Two charged anyons with statistics parameter 1/4 in a trap, between two solvable couplings

Two anyons in a plane gain the phase exp(iπα), α = 1/4, on exchange, and their wavefunction vanishes at contact. They have H = ½(p₁² + p₂² + r₁² + r₂²) + V in oscillator units, with V = 15/r at distance r. E is the lowest level with relative angular momentum −2 + α and an unexcited centre of mass.

Bounds are rounded outwards (lower ones down, upper ones up), and λ's fraction of the way between the solvable couplings is rounded down. Relative errors come from the printed numbers.

Write the state as f(r) times the free r^(7/4) exp(−r²/4). On f, H = 15/4 + K + V, and means ⟨…⟩ have the weight r^(9/2) exp(−r²/2). Here Krᵏ = k rᵏ − k(k + 7/2) rᵏ⁻². With V = λ/r and ε = E − 15/4, f = Σcₖrᵏ needs k(k + 7/2)cₖ = λcₖ₋₁ + (k − 2 − ε)cₖ₋₂, with c₀ = 1.

To end at degree 5 the series needs ε = 5, and then c₁ = (2/9)λ, c₂ = −5/11 + (2/99)λ², c₃ = −(266/3861)λ + (4/3861)λ³, c₄ = 1/22 − (50/11583)λ² + (2/57915)λ⁴, c₅ = (283/65637)λ − (148/984555)λ³ + (4/4922775)λ⁵ and c₆ = −1/1254 + (1699/11223927)λ² − (14/4316895)λ⁴ + (4/280598175)λ⁶. The largest zero of c₆, λ ≈ 12.85740, gives the nodeless ground state f ≈ 1 + 2.857r + 2.885r² + 1.316r³ + 0.2756r⁴ + 0.02143r⁵.

To end at degree 6 the series needs ε = 6, and then c₁ = (2/9)λ, c₂ = −6/11 + (2/99)λ², c₃ = −(328/3861)λ + (4/3861)λ³, c₄ = 4/55 − (64/11583)λ² + (2/57915)λ⁴, c₅ = (248/32175)λ − (40/196911)λ³ + (4/4922775)λ⁵, c₆ = −8/3135 + (5432/16505775)λ² − (268/56119635)λ⁴ + (4/280598175)λ⁶ and c₇ = −(256/1833975)λ + (22976/3172917825)λ³ − (64/841794525)λ⁵ + (8/41247931725)λ⁷. The largest zero of c₇, λ ≈ 16.06828, gives likewise f ≈ 1 + 3.571r + 4.670r² + 2.933r³ + 0.9482r⁴ + 0.1515r⁵ + 0.009426r⁶.

ε(λ) is concave, being a minimum of linear functions, and λ = 15 lies at least 0.66729 of the way from 12.85740 to 16.06828, so ε ≥ 5 + 0.66729 ≥ 5.6672. The two exact states, used as trial states, give the tangents 5 + 2.1426 × 0.321376 ≤ 5.6886 and 6 − 1.06828 × 0.302242 ≤ 5.6772, whose slopes are their means of 1/r. The chord can be rescaled. Give the first problem 0.34 of the relative kinetic energy and 0.297 of the trap, and the second the rest. They use 12.85740(0.34³ × 0.297)^¼ + 16.06828(0.66³ × 0.703)^¼ ≈ 14.9999 of λ, so ε ≥ (31/4)√(0.34 × 0.297) + (35/4)√(0.66 × 0.703) − 11/4 ≥ 5.6729.

At λ = 15 itself, take ε = 5.666, the best from a scan, and stop at degree 6, working with exact coefficients and rounding only for display:
f ≈ 1 + (10/3)r + 4.0304r² + 2.3027r³ + 0.65883r⁴ + 0.088082r⁵ + 0.0039231r⁶
(K + V − 5.666)f ≈ 0.0001847r⁵ + 0.001310r⁶.
Both are positive, so Barta gives ε ≥ 5.666.
With 5.773 and degree 5:
f ≈ 1 + (10/3)r + 4.0206r² + 2.2769r³ + 0.63279r⁴ + 0.074776r⁵
(K + V − 5.773)f ≈ −0.0002947r⁴ − 0.05780r⁵.
Their signs differ everywhere, so the mean energy is lower and ε ≤ 5.773.

⟨Krᵏ⟩ = 0 and ⟨r⟩ = μ = √2 Γ(13/4)/Γ(11/4) ≈ 2.241535 give ⟨r²⟩ = 11/2, ⟨r³⟩ = (13/2)μ, ⟨r⁴⟩ = 165/4, ⟨r⁵⟩ = (221/4)μ, ⟨r⁶⟩ = 3135/8, ⟨r⁷⟩ = (4641/8)μ and ⟨r⁸⟩ = 72105/16, and so on. So Barta's unrounded f has ⟨f²⟩ ≈ 21168, mean 5.666 + 0.00802612 and variance 1.756×10⁻⁵. The series ends at degree 7 with one change of sign at λ ≈ 13.49, where the second level is therefore at least 7, and it rises with λ, so Temple subtracts 1.756×10⁻⁵/(7 − 5.67402612).

Against the estimate ε ≈ 5.67401634 from 14 powers:
method | ε | relative error
chord | ≥ 5.6672 | 0.12%
rescaled chord | ≥ 5.6729 | 0.020%
series of degree 6 | ≥ 5.666 | 0.14%
Temple | ≥ 5.6740128 | 6.2×10⁻⁵%
better tangent | ≤ 5.6772 | 0.056%
series of degree 5 | ≤ 5.773 | 1.7%
mean of Barta's f | ≤ 5.6740262 | 0.00017%
Hence 9.4240128 ≤ E ≤ 9.4240262.